Building the Kantorovich potential of three electrons on 10 sites of a triangular lattice

A finite lattice model has three electrons, at most one per site. Along two unit vectors at 60°, the sites are A (0,0), B (1,0), C (2,0), D (3,0), E (1,1), F (2,1), G (3,1), H (1,2), J (2,2), K (1,3):

  A B C D
     E F G
      H J
       K

The softened Coulomb pair energy 120/√(r² + 1) is rounded to w = 85, 60, 54, 42, 38, 33, 32 at squared distances r² = 1, 3, 4, 7, 9, 12, 13. The mean occupations are ρ = A 0.15, B 0.3, C 0.3, D 0.2, E 0.95, F 0.3, G 0.15, H 0.3, J 0.2, K 0.15. A plan is a mixture of configurations (lists of occupied sites) with these means, and V is the least mean repulsion of any plan. No quantum state with these occupations has less.

The pair energies are
   B  C  D  E  F  G  H  J  K
A 85 54 38 60 42 32 42 33 32
B    85 54 85 60 42 54 42 38
C       85 85 85 60 60 54 42
D          60 85 85 54 60 42
E             85 54 85 60 54
F                85 85 85 60
G                   60 85 54
H                      85 85
J                         85

Given any potential u on the sites, call a configuration's repulsion minus its sum of u its net energy. If c is the lowest of the 120 net energies, averaging gives V ≥ c + Σ u_i ρ_i. Start from the Hartree potential Σ_{j≠i} w_ij ρ_j, rounded: u = A 148, B 184, C 201, D 177, E 151, F 212, G 172, H 196, J 179, K 157. The lowest is BGH, with c = 156 − 184 − 172 − 196 = −396, so V ≥ −396 + 524.1 = 128.1.

If every lowest configuration has at most k electrons in a set S, but ρ(S) > k, raising u on S by δ gains δ(ρ(S) − k), until a fuller configuration ties. Each step scans many sets for an S with a large gain. It lists the configurations that are lowest, then one that ties with them soonest and its present net energy. A site written twice counts double, and is raised by 2δ.
1. S = E has ρ = 0.95 but gets none from BGH. CEJ has 1 there, at 199 − 201 − 151 − 179 = −332, so δ = 64. Now u = (148, 184, 201, 177, 215, 212, 172, 196, 179, 157), c = −396, V ≥ 188.9.
2. S = AEH has ρ = 1.4 but gets 1 from BGH, CEJ. ACH has 2 there, at 156 − 148 − 201 − 196 = −389, so δ = 7. Now u = (155, 184, 201, 177, 222, 212, 172, 203, 179, 157), c = −403, V ≥ 191.7.
3. S = BE has ρ = 1.25 but gets at most 1 from ACH, AEG, AEJ, BGH, CEJ, DEH. BEJ has 2 there, at 187 − 184 − 222 − 179 = −398, so δ = 5. Now u = (155, 189, 201, 177, 227, 212, 172, 203, 179, 157), c = −408, V ≥ 192.95.
4. S = BCEFHK has ρ = 2.3 but gets at most 2 from AEG, AEJ, BEJ, BGH, CEJ, DEH. BFH has 3 there, at 199 − 189 − 212 − 203 = −405, so δ = 3. Now u = (155, 192, 204, 177, 230, 215, 172, 206, 179, 160), c = −414, V ≥ 193.85.
5. S = EFGK has ρ = 1.55 but gets 1 from BEJ, BFH, BGH, CEJ, DEH. AEF has 2 there, at 187 − 155 − 230 − 215 = −413, so δ = 1. Now u = (155, 192, 204, 177, 231, 216, 173, 206, 179, 161), c = −415, V ≥ 194.4.
6. S = BCDEF has ρ = 2.05 but gets at most 2 from AEF, BEG, BEJ, BFH, BGH, CEJ, CEK, DEH. BEF has 3 there, at 230 − 192 − 231 − 216 = −409, so δ = 6. Now u = (155, 198, 210, 183, 237, 222, 173, 206, 179, 161), c = −427, V ≥ 194.7.
7. S = EFGHJK has ρ = 2.05 but gets 2 from AEF, BEF, BEG, BEJ, BFH, CEJ, CEK, DEH. EFK has 3 there, at 199 − 237 − 222 − 161 = −421, so δ = 6. Now u = (155, 198, 210, 183, 243, 228, 179, 212, 185, 167), c = −439, V ≥ 195.
8. S = ABCEEFGHHJK has ρ = 4.05 but gets 4 from AEF, BEF, BEG, BEJ, BFH, CEJ, CEK, DEH, EFK. CEH has 5 there, at 230 − 210 − 243 − 212 = −435, so δ = 4. Now u = (159, 202, 214, 183, 251, 232, 183, 220, 189, 171), c = −455, V ≥ 195.2.

The lowest configurations can now be mixed into ρ, and such a plan attains the bound:
probability | configuration | repulsion | sum of u
0.2 | DEH | 60 + 54 + 85 = 199 | 654
0.15 | AEF | 60 + 42 + 85 = 187 | 642
0.15 | BEG | 85 + 42 + 54 = 181 | 636
0.15 | CEJ | 85 + 54 + 60 = 199 | 654
0.1 | CEK | 85 + 42 + 54 = 181 | 636
0.05 | BEF | 85 + 60 + 85 = 230 | 685
0.05 | BEJ | 85 + 42 + 60 = 187 | 642
0.05 | BFH | 60 + 54 + 85 = 199 | 654
0.05 | CEH | 85 + 60 + 85 = 230 | 685
0.05 | EFK | 85 + 54 + 60 = 199 | 654
Hence V = 0.2·199 + 0.15·187 + 0.15·181 + 0.15·199 + 0.1·181 + 0.05·230 + 0.05·187 + 0.05·199 + 0.05·230 + 0.05·199 = 195.2, which is 67.06 below the mean field, Σ_{i<j} w_ij ρ_i ρ_j = 262.26. Relative to that 67.06, the gap was 100% initially, 5.2% after step 2, 2.0% after step 4, 0.75% after step 6 and 0.30% after step 7.